A lower bound on the ²D energy of Hf⁶⁵⁺, starting from three moments of the distance between electrons

In Hf⁶⁵⁺, N = 7 electrons move around a fixed nucleus of charge Z = 72. In atomic units their nonrelativistic Hamiltonian is H = Σ h_i + Σ 1/r_ij, with h = −½∇² − Z/r and the second sum over the 21 pairs. We bound E, the lowest energy with total spin S = 1/2, orbital angular momentum L = 2 and even parity, in the continuum and not just in a basis set. H conserves those and the z components of S and L, so we fix them all. States and levels of H always mean those of this sector. Working is shown rounded, but the final bounds have been verified in interval arithmetic from the exact integrals. Bounds on E are rounded outwards, and the windows between them come from the printed numbers. Some other working uses unrounded values, so its last digits may not match, and a number printed as zero may only be small.

Shells and pairs
The levels of h are −Z²/2n², which is −2592 for the K shell (1s) and −648 for the L shell (2s and 2p). Call everything orthogonal to them external, or X. There h ≥ −Z²/18 = −288.0. The lowest occupation of the shells is K²L⁵, with a one-electron energy of −(13/8)Z² = −8424. Its only ²D term comes from the configuration 1s² 2s 2p⁴.

The mean of any function of r₁₂ in a pair state is a combination of the direct and exchange radial integrals F^k and G^k of its k-th Legendre component. For Z = 1 these are:
integral | r₁₂ | 1/r₁₂ | 1/r₁₂²
F⁰(1s,1s) | 35/16 | 5/8 | 2/3
F⁰(1s,2s) | 1007/162 | 17/81 | 0.09007
G⁰(1s,2s) | −896/19683 | 16/729 | 512/10935
F⁰(1s,2p) | 2549/486 | 59/243 | 0.08833
G¹(1s,2p) | −896/2187 | 112/2187 | 256/3645
F⁰(2s,2s) | 2167/256 | 77/512 | 4/105
F⁰(2s,2p) | 2001/256 | 83/512 | 17/420
G¹(2s,2p) | −837/256 | 45/512 | 3/56
F⁰(2p,2p) | 1815/256 | 93/512 | 11/210
F²(2p,2p) | −165/256 | 45/512 | 2/21

They scale as 1/Z, Z and Z². Here are the pair states at Z = 72, with the mean number of pairs that the ²D term has in each.
pair | number | integrals | ⟨r₁₂⟩ | ⟨1/r₁₂⟩ | ⟨1/r₁₂²⟩
1s² ¹S | 1 | F⁰ | 0.03038 | 45.00 | 3456
1s2s ¹S | 1/2 | F⁰ + G⁰ | 0.08570 | 16.69 | 709.6
1s2s ³S | 3/2 | F⁰ − G⁰ | 0.08697 | 13.53 | 224.2
1s2p ¹P° | 2 | F⁰ + (1/3)G¹ | 0.07095 | 18.71 | 579.3
1s2p ³P° | 6 | F⁰ − (1/3)G¹ | 0.07474 | 16.25 | 336.5
2s² ¹S | 0 | F⁰ | 0.1176 | 10.83 | 197.5
2s2p ¹P° | 1 | F⁰ + (1/3)G¹ | 0.09342 | 13.78 | 302.4
2s2p ³P° | 3 | F⁰ − (1/3)G¹ | 0.1237 | 9.562 | 117.3
2p² ¹S | 1/3 | F⁰ + (2/5)F² | 0.09489 | 15.61 | 469.0
2p² ³P | 3 | F⁰ − (1/5)F² | 0.1003 | 11.81 | 172.8
2p² ¹D | 8/3 | F⁰ + (1/25)F² | 0.09811 | 13.33 | 291.3
The pairs 2s² ¹S and 2p² ¹S have the same symmetry. The element between them, −G¹(2s,2p)/√3, is 0.02622 for r₁₂ and −3.654 for 1/r₁₂.

The upper bound
Summed over the pairs, the repulsion is 45.00 + (1/2)·16.69 + (3/2)·13.53 + 2·18.71 + 6·16.25 + 13.78 + 3·9.562 + (1/3)·15.61 + 3·11.81 + (8/3)·13.33 = 327.2, so the hydrogenic state has the energy −8096.8. With Z − q in place of Z in its orbitals, it has −(13/8)(Z² − q²) + 4.545(Z − q). That is least at q = 1.40, and gives E ≤ −8099.9. Hydrogenic orbitals with the separate charges 71.6 for 1s, 70.2 for 2s and 69 for 2p, made orthogonal in order of n, give E ≤ −8102.0.

A first lower bound
Bazley's inequality says that 1/r₁₂ ≥ Π(Π r₁₂ Π)⁻¹Π for any projector Π on pair states. For each pair we may choose Π according to where the other electrons are, since that commutes with everything that acts on the pair. Take Π to project on the KK, KL or LL pair states, whichever makes the number of K electrons 2. The resulting Hamiltonian conserves the occupation of the shells. With two K electrons, each pair within the K and L shells keeps a repulsion of 1/⟨r₁₂⟩. The exception is 2s² ¹S with 2p² ¹S, whose 2 × 2 matrix has to be inverted. That gives them 9.064 and 11.23, with −2.504 between them. All other pairs keep nothing.

In K²L⁵ the repulsion kept is 32.91 + (1/2)·11.67 + (3/2)·11.50 + 2·14.09 + 6·13.38 + 10.70 + 3·8.084 + (1/3)·11.23 + 3·9.974 + (8/3)·10.19 = 260.3, which gives an energy of −8163.7. In K²L⁴X, the K and L electrons must have spin 0 or 1. Of such terms, 1s² 2s² 2p² with 1s² 2p⁴ ³P keeps the least repulsion, 32.91 + 11.67 + 3·11.50 + 14.09 + 3·13.38 + 9.064 + 10.70 + 3·8.084 + 9.974 = 187.3 in 1s² 2s² 2p², likewise 202.0 in 1s² 2p⁴, and −1.4 between them. The lower eigenvalue of that matrix is 187.2. In the same way, each other occupation that occurs in the sector has a floor under its energy.
occupation | one-electron energy ≥ | lowest term | repulsion kept | floor
K²L⁴X | −8064.0 | 1s² 2s² 2p² with 1s² 2p⁴ ³P | 187.2 | −7876.8
K²L³X² | −7704.0 | 1s² 2s² 2p with 1s² 2p³ ²P° | 132.4 | −7571.6
KL⁶ | −6480.0 | – | 0 | −6480.0
KL⁵X | −6120.0 | – | 0 | −6120.0
KL⁴X² | −5760.0 | – | 0 | −5760.0
L⁶X | −4176.0 | – | 0 | −4176.0
L⁵X² | −3816.0 | – | 0 | −3816.0
Of the remaining occupations that symmetry doesn't rule out, K²L²X³ has the lowest floor, −7256.4.
Every floor is higher, so E ≥ −8163.8.

Spending the spare energy
The other occupations have energy to spare, and we can trade it for more repulsion in the lowest one. Write V = 1/r₁₂, W = Π(Π r₁₂ Π)⁻¹Π and Q = 1 − Π. Bazley's inequality loses Δ = ΠVΠ − W. For any operator Y, expanding (1 − r₁₂Y)†V(1 − r₁₂Y) ≥ 0 gives V ≥ Y + Y† − Y†r₁₂Y. With Y = (1 − τ)W + τVΠ, that is V ≥ ΠVΠ − (1 − τ)²Δ + τ(QVΠ + ΠVQ). The last term takes the pair out of Π, and we remove it by completing a square with any κ > 0:
V ≥ ΠVΠ − (1 − τ)²Δ − τ²σ²/κ − κQ, where σ² = ΠV²Π − (ΠVΠ)².
The best τ is Δκ/(Δκ + σ²), which recovers τΔ. In return, a pair that is outside Π now attracts with strength κ. We use this only where the other electrons' shells are those of K²L⁵ less a pair in Π, with its own κ and τ for KK, KL and LL pairs, and keep Bazley's inequality elsewhere.

For example, 1s2p ³P° has Δ = 16.25 − 1/0.07474 = 2.87 and σ² = 336.5 − 16.25² = 72.4. For small κ a class of pairs recovers about κΔ²/σ². Q can be divided as well. Let a pair with both electrons external pay κ′ in place of κ. If σ′² is the share of σ² that comes from such states, then σ²/κ becomes (σ² − σ′²)/κ + σ′²/κ′. Finding σ′² takes further exact integrals, beyond the three moments. Summed over the pairs:
pairs | Δ | σ² | σ′² | Δ²/σ²
KK | 12.1 | 1431 | 993 | 0.10
KL | 32.0 | 1170 | 434 | 0.88
LL | 22.9 | 663 | 382 | 0.79

Each other occupation pays for every pair whose removal leaves the same shells as removing a pair from K²L⁵. Its spare energy, the height of its floor above −8163.7, has to cover both that payment and the gain in the bound.
occupation | spare energy | payment
K²L⁴X | 286.9 | 2κ_KL + 4κ_LL
K²L³X² | 592.1 | κ′_LL
KL⁶ | 1684 | 6κ_KK + 15κ_KL
KL⁵X | 2044 | κ_KK + 5κ_KL
KL⁴X² | 2404 | κ′_KL
L⁶X | 3988 | 6κ_KK
L⁵X² | 4348 | κ′_KK

The occupation with the least to spare for each payment is K²L⁴X. A unit of its spare energy buys at first 0.88/2 = 0.44 from KL pairs or 0.79/4 = 0.20 from LL pairs, if κ′ = κ. It pays nothing for KK pairs, so only the other occupations limit κ_KK. We optimize the prices in several forms, to two digits, and note which occupation has the least left over.
form | κ_KK | κ_KL | κ_LL | κ′_KK | κ′_KL | κ′_LL | least left over | gain
all equal | 42 | 42 | 42 | 42 | 42 | 42 | K²L⁴X | 33.8
only KK pairs | 270 | 0 | 0 | 270 | 0 | 0 | KL⁶ | 8.4
only KK and KL pairs | 81 | 78 | 0 | 81 | 78 | 0 | KL⁶ | 26.7
only KK and LL pairs | 270 | 0 | 65 | 270 | 0 | 65 | K²L⁴X | 24.2
κ′ = κ in each class | 130 | 56 | 34 | 130 | 56 | 34 | K²L⁴X | 38.0
all free | 130 | 57 | 31 | 4200 | 2300 | 540 | KL⁶ | 48.0

The proof
KK pairs: σ²/κ is 438/130 + 993/4200 = 3.60, so take τ = 0.77 ≈ 12.1/(12.1 + 3.60). The loss is 0.23²·12.1 + 0.77²·3.60 = 2.78.
KL pairs: σ²/κ is 736/57 + 434/2300 = 13.1, so take τ = 0.71 ≈ 32.0/(32.0 + 13.1). The loss is 0.29²·32.0 + 0.71²·13.1 = 9.30.
LL pairs: σ²/κ is 282/31 + 382/540 = 9.79, so take τ = 0.70 ≈ 22.9/(22.9 + 9.79). The loss is 0.30²·22.9 + 0.70²·9.79 = 6.86.
So K²L⁵ keeps a repulsion of 327.2 − 18.9 = 308.3, for an energy of −8115.7. After paying, the lowest other floors are −6480.0 − 6·130 − 15·57 = −8115.0 for KL⁶, −7876.8 − 2·57 − 4·31 = −8114.8 for K²L⁴X and −7571.6 − 540 = −8111.6 for K²L³X².

Result
−8115.7 ≤ E ≤ −8102.0. The window of 13.7 is 4.2% of the hydrogenic state's repulsion, where Bazley's inequality alone left 61.8.